Three-index conditions on a few orbitals: chlorine monoxide (ClO), (9e, 6o)

The bond length is set to 1.59 Å. H is the Coulomb Hamiltonian of 9 electrons in the 6 natural orbitals of a ²B₁ CASSCF/cc-pVDZ solution, with 8 inner orbitals (6 a₁, 1 b₁, 1 b₂) kept full. This finite model is defined by its integrals in double precision, and its lower bounds say nothing about the continuum.

Orbitals (C2v labels; main atomic weights):
1 (b₂): π; Cl 3p 76%, O 2p 24%
2 (b₂): π*; O 2p 75%, Cl 3p 24%
3 (b₁): π; Cl 3p 83%, O 2p 17%
4 (a₁): σ; O 2p 54%, Cl 3p 44%
5 (b₁): π*; O 2p 83%, Cl 3p 17%
6 (a₁): σ*; Cl 3p 48%, O 2p 37%

The determinant Φ with occupations |222210⟩ and unpaired spins up lies at −534.2465 hartree. E is H's lowest doublet eigenvalue, in millihartree (mEh) from there, and −E will be called the correlation energy. On which orbitals must T1 and T2′ be imposed to mend the DQG lower bound?

Energy bounds are rounded outwards (lower ones down, upper ones up). The gaps and percentages that follow come from the printed numbers, and are rounded up where marked ≤.

⟨H⟩ is linear in the one- and two-electron density matrices (the moments), so its minimum under conditions that every state obeys is a lower bound, here certified in interval arithmetic. The minimizing moments are called the optimum. With annihilators a, occupations n = a†a and their total N, ⟨B†B⟩ ≥ 0 for any linear combination B of monomials aa (D), a†a† (Q) or a†a (G). For aaa (T1) or a†aa (T2), the three-electron terms cancel in ⟨B†B + BB†⟩ ≥ 0. T2′ is ⟨B†B + CC†⟩ ≥ 0, where C is of type a†aa and B adds single annihilators to it. With S_z = S = 1/2, the sum rules are ⟨X(N↑ − 5)⟩ = ⟨X(N↓ − 4)⟩ = ⟨XS₊⟩ = 0 for X = 1 or a†a.

Full CI (18 ²B₁ functions) gives a state Ψ with the leading weights |222210⟩ 0.964, |222012⟩ 0.017, |221121⟩ 0.015, |222111⟩ 0.0019, |202212⟩ 0.00080, |221022⟩ 0.00054 and occupations 2.000, 1.998, 1.983, 1.948, 1.016, 0.055. Ψ proves E ≤ −45.5181 and is numerically exact, so a lower bound's gap to that is its own slack. DQG gives E ≥ −46.537 in 0.1 s, a gap of 1.0189 mEh, or 2.2% of the correlation energy.

Restricted to k orbitals, T1 and T2′ are matrices with one row for each operator, or C(2k,3) + 2k C(2k,2) + 2k rows. The DQG optimum, with (uncertified) occupations 1.999, 1.980, 1.982, 1.945, 1.036, 0.059, violates them by over 10⁻⁵ on 3 of the 15 pairs, 14 of the 20 triples and 15 of the 15 quadruples of orbitals. An eigenvalue is the least value of a condition's mean square over B with coefficients of norm 1. Each line below adds the conditions on one of the most violated sets to DQG, or on all sets of a size at once, as separate matrices.
orbitals | rows | lowest eigenvalue | E ≥ | DQG gap closed
{2,5} | 32 | −0.00024 | −46.532 | 0.5%
{3,5} | 32 | −0.00003 | −46.537 | 0%
{3,4,6} | 116 | −0.00061 | −46.476 | 6.0%
{4,5,6} | 116 | −0.00055 | −46.494 | 4.2%
{1,2,5} | 116 | −0.00032 | −46.516 | 2.1%
{3,4,5,6} | 288 | −0.0015 | −46.229 | 30%
{2,4,5,6} | 288 | −0.0011 | −46.417 | 12%
{2,3,4,6} | 288 | −0.00061 | −46.439 | 9.6%
{1,3,4,6} | 288 | −0.00061 | −46.461 | 7.5%
all pairs | 480 | – | −46.527 | 1.0%
all triples | 2320 | – | −46.371 | 16%
all quadruples | 4320 | – | −46.110 | 42%

Now grow the best of those quadruples, 3 [π], 4 [σ], 5 [π*] and 6 [σ*], by adding each time the orbital that exposes the lowest eigenvalue. The DQG optimum violates T1 on the set. Take B₁ = a₄↓a₄↑a₃↓, B₂ = a₆↓a₆↑a₃↓, B₃ = a₆↑a₅↓a₄↓ and B₄ = a₆↓a₅↓a₄↑ (braces are anticommutators).
rounded mean of | Ψ | DQG
{B₁†, B₁} = n₃↓n₄↑n₄↓ + (1−n₃↓)(1−n₄↑)(1−n₄↓) = 1 − n₃↓ − n₄↑ − n₄↓ + n₃↓n₄↑ + n₃↓n₄↓ + n₄↑n₄↓ | 0.965457 | 0.963415
{B₂†, B₂} = n₃↓n₆↑n₆↓ + (1−n₃↓)(1−n₆↑)(1−n₆↓) | 0.018060 | 0.018871
{B₃†, B₃} = n₄↓n₅↓n₆↑ + (1−n₄↓)(1−n₅↓)(1−n₆↑) | 0.008862 | 0.009669
{B₄†, B₄} = n₄↑n₅↓n₆↓ + (1−n₄↑)(1−n₅↓)(1−n₆↓) | 0.006848 | 0.009071
{B₁†, B₂} = [n₃↓ + (1−n₃↓)]a†₄↑a†₄↓a₆↓a₆↑ = a†₄↑a†₄↓a₆↓a₆↑ | −0.128011 | −0.131107
{B₁†, B₃} = [n₄↓ + (1−n₄↓)]a†₃↓a†₄↑a₆↑a₅↓ = a†₃↓a†₄↑a₆↑a₅↓ | 0.091138 | 0.093433
{B₁†, B₄} = −[n₄↑ + (1−n₄↑)]a†₃↓a†₄↓a₆↓a₅↓ = −a†₃↓a†₄↓a₆↓a₅↓ | −0.077683 | −0.084089
{B₂†, B₃} = −[n₆↑ + (1−n₆↑)]a†₃↓a†₆↓a₅↓a₄↓ = −a†₃↓a†₆↓a₅↓a₄↓ | −0.012002 | −0.012098
{B₂†, B₄} = [n₆↓ + (1−n₆↓)]a†₃↓a†₆↑a₅↓a₄↑ = a†₃↓a†₆↑a₅↓a₄↑ | 0.010476 | 0.011325
{B₃†, B₄} = [n₅↓ + (1−n₅↓)]a†₄↓a†₆↑a₆↓a₄↑ = a†₄↓a†₆↑a₆↓a₄↑ | −0.007050 | −0.007557
For B = 3B₁ + 9B₂ − 14B₃ + 5B₄, the last column gives ⟨B†B + BB†⟩ = 9×0.963415 + 81×0.018871 + 196×0.009669 + 25×0.009071 − 54×0.131107 − 84×0.093433 − 30×0.084089 + 252×0.012098 + 90×0.011325 + 140×0.007557 = −0.003709, against 0.115793 in Ψ.
The DQG optimum violates T2′ on the set. Take B₁ = a†₅↑a₆↓a₅↓ and B₂ = a†₆↑a₆↓a₄↓.
rounded mean of | Ψ | DQG
{B₁†, B₁} = (1−n₅↑)n₅↓n₆↓ + n₅↑(1−n₅↓)(1−n₆↓) = n₅↑ − n₅↑n₅↓ − n₅↑n₆↓ + n₅↓n₆↓ | 0.9643 | 0.9451
{B₂†, B₂} = n₄↓(1−n₆↑)n₆↓ + (1−n₄↓)n₆↑(1−n₆↓) | 0.0014 | 0.0007
{B₁†, B₂} = −[n₆↓ + (1−n₆↓)]a†₅↓a†₆↑a₅↑a₄↓ = −a†₅↓a†₆↑a₅↑a₄↓ | −0.0351 | −0.0339
In the last column the cross term's size exceeds the Cauchy–Schwarz limit √(0.9451×0.0007) = 0.0257. For B = B₁ + 20B₂, ⟨B†B + BB†⟩ = 0.9451 + 400×0.0007 − 40×0.0339 = −0.1309, against 0.1203 in Ψ. With 288 rows on {3,4,5,6} (0.2 s), E ≥ −46.229: 30% of the DQG gap is closed.

Adding orbital 1 or 2 would expose an eigenvalue of −0.00038 or −0.00058, so 2 [π*] is next. The previous optimum violates T2′ on the enlarged set. Take B₁ = a†₆↑a₄↓a₂↓, B₂ = a†₂↑a₆↓a₄↓ and B₃ = a†₅↑a₅↓a₂↓, with {B₂†, B₃} = 0.
rounded mean of | Ψ | optimum
{B₁†, B₁} = n₂↓n₄↓(1−n₆↑) + (1−n₂↓)(1−n₄↓)n₆↑ = n₆↑ + n₂↓n₄↓ − n₂↓n₆↑ − n₄↓n₆↑ | 0.96392 | 0.92413
{B₂†, B₂} = (1−n₂↑)n₄↓n₆↓ + n₂↑(1−n₄↓)(1−n₆↓) | 0.00231 | 0.00207
{B₃†, B₃} = n₂↓(1−n₅↑)n₅↓ + (1−n₂↓)n₅↑(1−n₅↓) | 0.00208 | 0.00179
{B₁†, B₂} = [n₄↓ + (1−n₄↓)]a†₂↑a†₂↓a₆↓a₆↑ = a†₂↑a†₂↓a₆↓a₆↑ | −0.02784 | −0.03021
{B₁†, B₃} = −[n₂↓ + (1−n₂↓)]a†₄↓a†₅↑a₆↑a₅↓ = −a†₄↓a†₅↑a₆↑a₅↓ | −0.03514 | −0.03274
For B = B₁ + 11B₂ + 14B₃, the last column gives ⟨B†B + BB†⟩ = 0.92413 + 121×0.00207 + 196×0.00179 − 22×0.03021 − 28×0.03274 = −0.05590, against 0.05471 in Ψ. With 580 rows on {2,3,4,5,6} (0.7 s), E ≥ −46.020: 51% of the DQG gap is closed.

Orbital 1 [π] comes last. The previous optimum violates T2′ on the enlarged set. Take B₁ = a†₂↑a₅↓a₁↓ and B₂ = a†₁↑a₅↓a₁↓.
rounded mean of | Ψ | optimum
{B₁†, B₁} = n₁↓(1−n₂↑)n₅↓ + (1−n₁↓)n₂↑(1−n₅↓) = n₂↑ − n₁↓n₂↑ + n₁↓n₅↓ − n₂↑n₅↓ | 0.00025 | 0.00029
{B₂†, B₂} = (1−n₁↑)n₁↓n₅↓ + n₁↑(1−n₁↓)(1−n₅↓) | 0.00002 | 0.00002
{B₁†, B₂} = −[n₁↓n₅↓ − (1−n₁↓)(1−n₅↓)]a†₁↑a₂↑ = (1 − n₁↓ − n₅↓)a†₁↑a₂↑ | −0.00003 | −0.00019
In the last column the cross term's size exceeds the Cauchy–Schwarz limit √(0.00029×0.00002) = 0.00008. For B = B₁ + 2B₂, ⟨B†B + BB†⟩ = 0.00029 + 4×0.00002 − 4×0.00019 = −0.00039, against 0.00021 in Ψ. With 1,024 rows on {1,2,3,4,5,6} (1.3 s), E ≥ −45.5182: 99.99% of the DQG gap is closed, and 0.0001 mEh (≤ 0.00022% of the correlation energy) is left.

Leaving one orbital out loses part of the full gain, from DQG to T1 and T2′ on all orbitals:
orbital | occupation in Ψ | E ≥ | share of the full gain lost
1 [π] | 2.000 | −46.020 | 49%
2 [π*] | 1.998 | −46.063 | 53%
3 [π] | 1.983 | −46.288 | 76%
4 [σ] | 1.948 | −46.430 | 89%
5 [π*] | 1.016 | −46.288 | 76%
6 [σ*] | 0.055 | −46.427 | 89%

So 5 of the 6 orbitals, with 57% of the rows, bring 51% of what all 6 gain.